Relaxation rate of a facilitated spin chain with additive rates

In equilibrium the sites of an infinite chain independently hold 0 or 1, with probabilities 1/3 and 2/3. Site i is redrawn at a rate equal to the number of the sets {i + 2}, {i − 1, i + 1}, {i − 1, i + 3} and {i + 1, i + 3} that hold only 1's. Bound the generator's gap Δ.

All bounds are rounded outwards (lower ones down, upper ones up). The percentage width comes from the printed bounds, as does the percentage after “at least”, which is rounded down.

Minus the generator is H = Σhᵢ, where hᵢ = g(1 − average over site i), and the rate g depends on the context, which is written with a dot for that site. A site with 111 on its right is always mobile, so that string can spread to free any site, and only constants are invariant.

On 2 free sites (in parentheses) between fixed ones, the slowest blocks of H are
0(00,01,10,11)010 (and 1 more with this spectrum): [[2,−2,0,0], [−1,3,0,−2], [0,0,2,−2], [0,−1,−1,2]]/3, characteristic polynomial x(x − 1)(3x² − 6x + 2), eigenvalues 0, (3 − √3)/3, 1, (3 + √3)/3
0(00,01,10,11)011 (and 1 more with this spectrum): [[2,−2,0,0], [−1,3,0,−2], [0,0,4,−4], [0,−1,−2,3]]/3, characteristic polynomial x(3x − 4)(3x² − 8x + 3), eigenvalues 0, (4 − √7)/3, 4/3, (4 + √7)/3
0(00,01,10,11)101 (and 1 more with this spectrum): [[4,−2,−2,0], [−1,3,0,−2], [−1,0,7,−6], [0,−1,−3,4]]/3, characteristic polynomial x(x − 1)(3x² − 15x + 16), eigenvalues 0, 1, (15 − √33)/6, (15 + √33)/6
0(00,01,10,11)110: [[4,−2,−2,0], [−1,5,0,−4], [−1,0,5,−4], [0,−2,−2,4]]/3, eigenvalues 0, 4/3, 5/3, 3
0(10,11)001 (and 1 more with this spectrum): [[2,−2], [−1,1]]/3, eigenvalues 0, 1
1(01,10,11)001: [[2,0,−2], [0,2,−2], [−1,−1,2]]/3, eigenvalues 0, 2/3, 4/3

On 3 free sites, the slowest blocks of H are
0(000,001,010,011,100,101,110,111)010: [[2,−2,0,0,0,0,0,0], [−1,5,0,−2,0,−2,0,0], [0,0,2,−2,0,0,0,0], [0,−1,−1,4,0,0,0,−2], [0,0,0,0,4,−2,−2,0], [0,−1,0,0,−1,8,0,−6], [0,0,0,0,−1,0,3,−2], [0,0,0,−1,0,−3,−1,5]]/3, characteristic polynomial x(x − 1)(3x² − 6x + 2)(27x⁴ − 216x³ + 567x² − 570x + 170), eigenvalues 0, (3 − √3)/3, 0.510, 1, 1.54, …
0(001,010,011,101,110,111)001: [[2,0,0,−2,0,0], [0,2,−2,0,0,0], [0,−1,3,0,0,−2], [−1,0,0,3,0,−2], [0,0,0,0,2,−2], [0,0,−1,−1,−1,3]]/3, characteristic polynomial x(3x − 1)(x − 1)(3x − 4)(9x² − 21x + 8), eigenvalues 0, 1/3, (7 − √17)/6, 1, 4/3, …
1(001,010,011,101,110,111)001: [[2,0,0,−2,0,0], [0,4,−2,0,−2,0], [0,−1,5,0,0,−4], [−1,0,0,3,0,−2], [0,−1,0,0,3,−2], [0,0,−2,−1,−1,4]]/3, characteristic polynomial x(x − 1)(3x − 4)(27x³ − 126x² + 159x − 44), eigenvalues 0, 0.384, 1, 4/3, 1.56, …

A short certificate, checked exactly, is M = 0.3{h₁,h₂} + 0.45{h₂,h₃} + 0.25{h₃,h₄} + 0.35{h₁,h₃} + 0.65{h₂,h₄} + {h₁,h₄} + ΣᵢΣ_P aᵢ(P) g(P) Pᵢ ≥ 0, where h = Σg(P) P, with one projector P for each context:
context | g | a₁, a₂, a₃, a₄ | g − Σa
0·010 | 1 | 0.1, 0.15, 0.17, 0.33 | 0.25
0·011 | 1 | −0.15, 0.2, 0.35, 0.35 | 0.25
0·101 | 1 | 0.5, −0.2, 0.4, 0.05 | 0.25
0·110 | 1 | 0.3, 0.6, 0, −0.15 | 0.25
0·111 | 2 | 0.7, 0.75, 0.1, 0.2 | 0.25
1·001 | 1 | 1.3, −0.5, −0.15, 0.1 | 0.25
1·010 | 1 | 0.2, 0.3, 0.25, 0 | 0.25
1·011 | 2 | 0.8, 0.2, 0.5, 0.25 | 0.25
1·100 | 1 | 0.01, 0.28, 0.35, 0.11 | 0.25
1·101 | 3 | −0.2, 1.6, 1, 0.35 | 0.25
1·110 | 2 | 0.15, 0.8, 0.7, 0.1 | 0.25
1·111 | 4 | 0.8, 0.3, 1.2, 1.45 | 0.25
The anticommutators have total weight 1 at each distance up to 3, as in H², and farther terms commute and have products ≥ 0. So the translates of M add up to at most H² − 0.25H, and Δ ≥ 0.25.

Upper bounds. A test function Σₓe^(ikx)uₓ gives Δ ≤ f/S, its Dirichlet form over its variance, per site. Below, [w] is 1 where the string w occurs and 0 elsewhere. For u = [000000] at k = 0, f sums probability × rate × |change|² over one direction of each move that contributes: 00000(1→0)01 4/6561 × 1/3 × 4; 00000(1→0)101 8/19683 × 1/3 × 1; 00000(1→0)110 8/19683 × 1/3 × 1; 00000(1→0)111 16/19683 × 2/3 × 1; 10000(1→0)01 8/6561 × 1/3 × 1. S is the Fourier sum of the covariances at all distances, and both come from unrounded values. The best few distinct bounds from each length of string, with k the best multiple of π/2 or π/3 for each u:
u | mean | covariance at distance 0, 1, … | k | S | f | Δ ≤
[0] | 1/3 | 2/9 | 0 | 2/9 | 4/9 | 2
[00] | 1/9 | 8/81, 2/81 | 0 | 4/27 | 16/81 | 4/3
[01] | 2/9 | 14/81, −4/81 | π | 22/81 | 140/243 | 70/33
[000] | 1/27 | 26/729, 8/729, 2/729 | 0 | 46/729 | 16/243 | 24/23
[100] | 2/27 | 50/729, −4/729, −4/729 | π/2 | 58/729 | 32/243 | 48/29
[0000] | 1/81 | 80/6561, 26/6561, 8/6561, 2/6561 | 0 | 152/6561 | 40/2187 | 15/19
[00000] | 1/243 | 242/59049, 80/59049, 26/59049, 8/59049, … | 0 | 158/19683 | 40/6561 | 60/79
[000000] | 1/729 | 0.00137, 0.000455, 80/531441, 26/531441, … | 0 | 1444/531441 | 40/19683 | 270/361
Optimizing u on 2, 3, 7, 9 sites (2, 4, 64, 256 parameters, 0.4 s) gives Δ ≤ 1.30, 1.01, 0.576, 0.532 at k = 0.

Lower bounds. Let εₘ be the least nonzero level of m consecutive terms with the worst fixed boundary. Terms more than 3 apart commute, so their products are ≥ 0, and ‖h‖ ≤ 4. Squaring the block and adding its translates, as Knabe did, then gives Δ ≥ (mεₘ − 3² × 4)/(m − 3), which no length below makes positive. More flexibly, a semidefinite program makes Σᵢⱼhᵢhⱼ/(m − |i − j|) − γΣhᵢ/m + Y⊗1 − 1⊗Y ≥ 0 on the block, where Y acts on the excited states of m − 1 terms, within each class of strings that they connect. Over all translates Y cancels and only distant products are missing, so H² ≥ γH and Δ ≥ γ.
m | largest matrix | εₘ ≥ | that boundary | unknowns in Y | γ | seconds
4 | 16 | 0.3780 | 0…001 | 379 | 0.379 | 0.2
5 | 32 | 0.3785 | 0…001 | 1642 | 0.418 | 2
6 | 64 | 0.3785 | 0…001 | 6826 | 0.433 | 58
7 | 128 | 0.3785 | 0…001 | – | not run | 0.08
8 | 256 | 0.3785 | 0…001 | – | not run | 0.5

What mattered at m = 5. Each version of that inequality is limited by a worst block state (uncertified), whose products at distance 0, 1, … add up to about the best γ, in units of its energy. With Y = 0 it has <1, 16, 8, 6, 70% of its energy on successive terms, whereas Y forces equal shares.
version | % of its energy in the leading contexts | products by distance | γ
Y = 0 | 0·011: 70, 1·001: 12, 0·010: 6, 0·101: 6, the rest: 6 | 1.038, 0.011, −0.232, −0.849, 0.001 | none
no products beyond distance 3 | 0·011: 35, 0·010: 24, 0·111: 21, 0·101: 10, the rest: 10 | 1.262, −0.062, −0.800, −0.012 | 0.388
full | 0·011: 35, 0·010: 25, 0·111: 21, 0·101: 9, the rest: 10 | 1.248, −0.063, −0.777, −0.003, 0.014 | 0.418

So 0.433 ≤ Δ ≤ 0.532, a width of 19% of the upper bound. The level ε₈ ≤ 0.3786, with ≈0, ≈0, ≈0, ≈0, <1, 37, 53, 10% of its energy on successive terms (averaged over its degenerate states), lies at least 12% below Δ: the ends put it inside the bulk gap.